A self-gravitating Bose mixture of 6 + 8 particles with masses 1 and 2

In the 3D continuum (ħ = 1), 6 bosons A of mass 1 and 8 bosons B of mass 2 attract through −g/r, with g = 1 for AA, 4 for BB and 2 for AB. Bound the lowest energy E at zero total momentum.

Final and intermediate bounds are rounded outwards (lower ones down, upper ones up). Gaps come from the printed bounds.

1. Sharing the kinetic energy. Give like pairs k = (pᵢ − pⱼ)/2, and unlike ones, with i in A, k = xpᵢ − ypⱼ, where x + y = 1. Each k is conjugate to its pair's separation, so if the kinetic energy is Σ ak², H is a sum of hydrogen atoms, each at least −g²/(4a). Let S and S′ be each species' sum of p², and ±Q its total momentum. Then Σ k² is (6S − Q²)/4 over AA, (8S′ − Q²)/4 over BB, and 8x²S + 6y²S′ + 2xyQ² over AB. Matching the kinetic energy fixes the three a. The best x below comes from a scan.
x = 1/2: (9/49)(6S − Q²)/4 + (2/49)(8S′ − Q²)/4 + (11/98)(2S + 3S′/2 + Q²/2) = S/2 + S′/4,
so E ≥ −(15·1²/(9/49) + 28·4²/(2/49) + 48·2²/(11/98))/4 ≥ −3193.
x = 2/3: (1/11)(6S − Q²)/4 + (1/11)(8S′ − Q²)/4 + (9/88)(32S/9 + 2S′/3 + 4Q²/9) = S/2 + S′/4,
so E ≥ −(15·1²/(1/11) + 28·4²/(1/11) + 48·2²/(9/88))/4 = −20911/12 ≥ −1743.
x = 3/4: 0.04(6S − Q²)/4 + (8/75)(8S′ − Q²)/4 + (22/225)(9S/2 + 3S′/8 + 3Q²/8) = S/2 + S′/4,
so E ≥ −(15·1²/0.04 + 28·4²/(8/75) + 48·2²/(22/225))/4 = −71925/44 ≥ −1635.

2. Local energy. For ψ > 0, E is at least the least Hψ/ψ (Barta). Take a product of e^(−cr) over pairs, with c = μg and μ the reduced mass. Every 1/r cancels, each pair leaves −c²/(2μ), and each angle leaves −w cos θ, with w the product of the corner's two c over its mass. Maximize each triangle's three angles together. With unit vectors eᵢ along the opposite sides, taken round the triangle, Σ wᵢ cos θᵢ = w₁w₂w₃(Σ 1/wᵢ² − |Σ eᵢ/wᵢ|²)/2. Drop the square, unless one 1/w outweighs the other two: then the maximum is on a line, the two larger w less the smallest. Here c = 1/2 for AA, 4 for BB and 4/3 for AB, and the pairs leave −15·(1/4) − 28·8 − 48·(4/3) = −1167/4.
20 triangles AAA: w = 1/4, 1/4, 1/4 give at most 3·(1/4)/2 = 0.375
120 triangles AAB: w = 2/3, 2/3, 8/9 give at most ((8/9)·(2/3)/(2/3) + (8/9)·(2/3)/(2/3) + (2/3)·(2/3)/(8/9))/2 ≤ 1.139
168 triangles ABB: w = 16/9, 8/3, 8/3 give at most ((8/3)·(8/3)/(16/9) + (8/3)·(16/9)/(8/3) + (8/3)·(16/9)/(8/3))/2 ≤ 3.778
56 triangles BBB: w = 8, 8, 8 give at most 3·8/2 = 12
So E ≥ −1167/4 − 20·0.375 − 120·1.139 − 168·3.778 − 56·12 ≥ −1743.

3. Product states. Any state bounds E from above, by −V²/(4T) after the best dilation, where V is its attraction and T its kinetic energy less the centre of mass's. N particles of mass m add N(1/m − 1/22)⟨p²⟩/2 to T. Clouds from e^(−ar) and e^(−br) have ⟨1/r₁₂⟩ = ab(a² + 3ab + b²)/(a + b)³, which is 5a/8 at a = b. For e^(−ar²/2) and e^(−br²/2) it's 2√(ab/(π(a + b))). T is 63/22 of an A's ⟨p²⟩ plus 20/11 of a B's.
With A in e^(−r) and B in e^(−2r), T = 63/22 + (20/11)·4 = 223/22 and V = 15·5·1/8 + 112·5·2/8 + 96·2·(1² + 3·2 + 2²)/3³ ≥ 227.59. So E ≤ −227.59²/(4·(223/22)) ≤ −1277.
With A in e^(−r²) and B in e^(−7r²/2), T = 1.5·((63/22)·2 + (20/11)·7) = 609/22 and V = (2/√π)(15·√1 + 112·√(7/2) + 96·√(14/9)) ≥ 388.46. So E ≤ −388.46²/(4·(609/22)) ≤ −1362.

Result: −1635 ≤ E ≤ −1362. Relative to the trial state's total binding, 1362, the gaps are 134% (shared kinetic energy at x = 1/2), 28.0% (shared kinetic energy at x = 2/3), 20.0% (shared kinetic energy at x = 3/4) and 28.0% (local energy). Alone, each species' energy is at least −N²(N − 1)mg²/16 (Hall–Post), or −45/4 − 896 in all, so mixing gains at least 454.

Second case. 6 bosons A of mass 1 and 8 bosons B of mass 2 attract through −g/r, with g = 1 for AA, 1 for BB and 1 for AB.

1. Sharing the kinetic energy.
x = 1/2: (9/49)(6S − Q²)/4 + (2/49)(8S′ − Q²)/4 + (11/98)(2S + 3S′/2 + Q²/2) = S/2 + S′/4,
so E ≥ −(15·1²/(9/49) + 28·1²/(2/49) + 48·1²/(11/98))/4 = −39445/132 ≥ −298.9.
x = 2/3: (1/11)(6S − Q²)/4 + (1/11)(8S′ − Q²)/4 + (9/88)(32S/9 + 2S′/3 + 4Q²/9) = S/2 + S′/4,
so E ≥ −(15·1²/(1/11) + 28·1²/(1/11) + 48·1²/(9/88))/4 = −2827/12 ≥ −235.6.
x = 5/8: (97/841)(6S − Q²)/4 + (68/841)(8S′ − Q²)/4 + (88/841)(25S/8 + 27S′/32 + 15Q²/32) = S/2 + S′/4,
so E ≥ −(15·1²/(97/841) + 28·1²/(68/841) + 48·1²/(88/841))/4 ≥ −233.8.

2. Local energy. Here c = 1/2 for AA, 1 for BB and 2/3 for AB, and the pairs leave −15·(1/4) − 28·(1/2) − 48·(1/3) = −135/4.
20 triangles AAA: w = 1/4, 1/4, 1/4 give at most 3·(1/4)/2 = 0.375
120 triangles AAB: w = 1/3, 1/3, 2/9 give at most ((1/3)·(1/3)/(2/9) + (1/3)·(2/9)/(1/3) + (1/3)·(2/9)/(1/3))/2 ≤ 0.4723
168 triangles ABB: w = 4/9, 1/3, 1/3 give at most ((4/9)·(1/3)/(1/3) + (4/9)·(1/3)/(1/3) + (1/3)·(1/3)/(4/9))/2 ≤ 0.5695
56 triangles BBB: w = 1/2, 1/2, 1/2 give at most 3·(1/2)/2 = 0.75
So E ≥ −135/4 − 20·0.375 − 120·0.4723 − 168·0.5695 − 56·0.75 ≥ −235.7.

3. Product states. T is 63/22 of an A's ⟨p²⟩ plus 20/11 of a B's.
With A in e^(−5r) and B in e^(−7r), T = (63/22)·25 + (20/11)·49 = 3535/22 and V = 15·5·5/8 + 28·5·7/8 + 48·5·7·(5² + 3·5·7 + 7²)/12³ ≥ 343.40. So E ≤ −343.40²/(4·(3535/22)) ≤ −183.4.
With A in e^(−5r²/2) and B in e^(−9r²/2), T = 1.5·((63/22)·5 + (20/11)·9) = 2025/44 and V = (2/√π)(15·√(5/2) + 28·√(9/2) + 48·√(45/14)) ≥ 190.88. So E ≤ −190.88²/(4·(2025/44)) ≤ −197.9.

Result: −233.8 ≤ E ≤ −197.9. Relative to the trial state's total binding, 197.9, the gaps are 51.0% (shared kinetic energy at x = 1/2), 19.1% (shared kinetic energy at x = 2/3), 18.1% (shared kinetic energy at x = 5/8) and 19.1% (local energy). Alone, each species' energy is at least −N²(N − 1)mg²/16 (Hall–Post), or −45/4 − 56 in all, so mixing gains at least 130.6.

Third case. 6 bosons A of mass 1 and 8 bosons B of mass 2 attract through −g/r, with g = 2 for AA, 1 for BB and 1 for AB.

1. Sharing the kinetic energy.
x = 1/2: (9/49)(6S − Q²)/4 + (2/49)(8S′ − Q²)/4 + (11/98)(2S + 3S′/2 + Q²/2) = S/2 + S′/4,
so E ≥ −(15·2²/(9/49) + 28·1²/(2/49) + 48·1²/(11/98))/4 = −23765/66 ≥ −360.1.
x = 2/3: (1/11)(6S − Q²)/4 + (1/11)(8S′ − Q²)/4 + (9/88)(32S/9 + 2S′/3 + 4Q²/9) = S/2 + S′/4,
so E ≥ −(15·2²/(1/11) + 28·1²/(1/11) + 48·1²/(9/88))/4 = −1078/3 ≥ −359.4.
x = 0.58: (4513/32041)(6S − Q²)/4 + (2186/32041)(8S′ − Q²)/4 + (6875/64082)(2.6912S + 1.0584S′ + 0.4872Q²) = S/2 + S′/4,
so E ≥ −(15·2²/(4513/32041) + 28·1²/(2186/32041) + 48·1²/(6875/64082))/4 ≥ −321.0.

2. Local energy. Here c = 1 for AA, 1 for BB and 2/3 for AB, and the pairs leave −15 − 28·(1/2) − 48·(1/3) = −45.
20 triangles AAA: w = 1, 1, 1 give at most 3·1/2 = 1.5
120 triangles AAB: w = 2/3, 2/3, 2/9 give at most 2/3 + 2/3 − 2/9 ≤ 1.112
168 triangles ABB: w = 4/9, 1/3, 1/3 give at most ((4/9)·(1/3)/(1/3) + (4/9)·(1/3)/(1/3) + (1/3)·(1/3)/(4/9))/2 ≤ 0.5695
56 triangles BBB: w = 1/2, 1/2, 1/2 give at most 3·(1/2)/2 = 0.75
So E ≥ −45 − 20·1.5 − 120·1.112 − 168·0.5695 − 56·0.75 ≥ −346.2.

3. Product states. T is 63/22 of an A's ⟨p²⟩ plus 20/11 of a B's.
With A in e^(−5r) and B in e^(−6r), T = (63/22)·25 + (20/11)·36 = 3015/22 and V = 30·5·5/8 + 28·5·6/8 + 48·5·6·(5² + 3·5·6 + 6²)/11³ ≥ 362.11. So E ≤ −362.11²/(4·(3015/22)) ≤ −239.1.
With A in e^(−5r²/2) and B in e^(−7r²/2), T = 1.5·((63/22)·5 + (20/11)·7) = 1785/44 and V = (2/√π)(30·√(5/2) + 28·√(7/2) + 48·√(35/12)) ≥ 205.13. So E ≤ −205.13²/(4·(1785/44)) ≤ −259.3.

Result: −321.0 ≤ E ≤ −259.3. Relative to the trial state's total binding, 259.3, the gaps are 38.9% (shared kinetic energy at x = 1/2), 38.6% (shared kinetic energy at x = 2/3), 23.8% (shared kinetic energy at x = 0.58) and 33.5% (local energy). Alone, each species' energy is at least −N²(N − 1)mg²/16 (Hall–Post), or −45 − 56 in all, so mixing gains at least 158.3.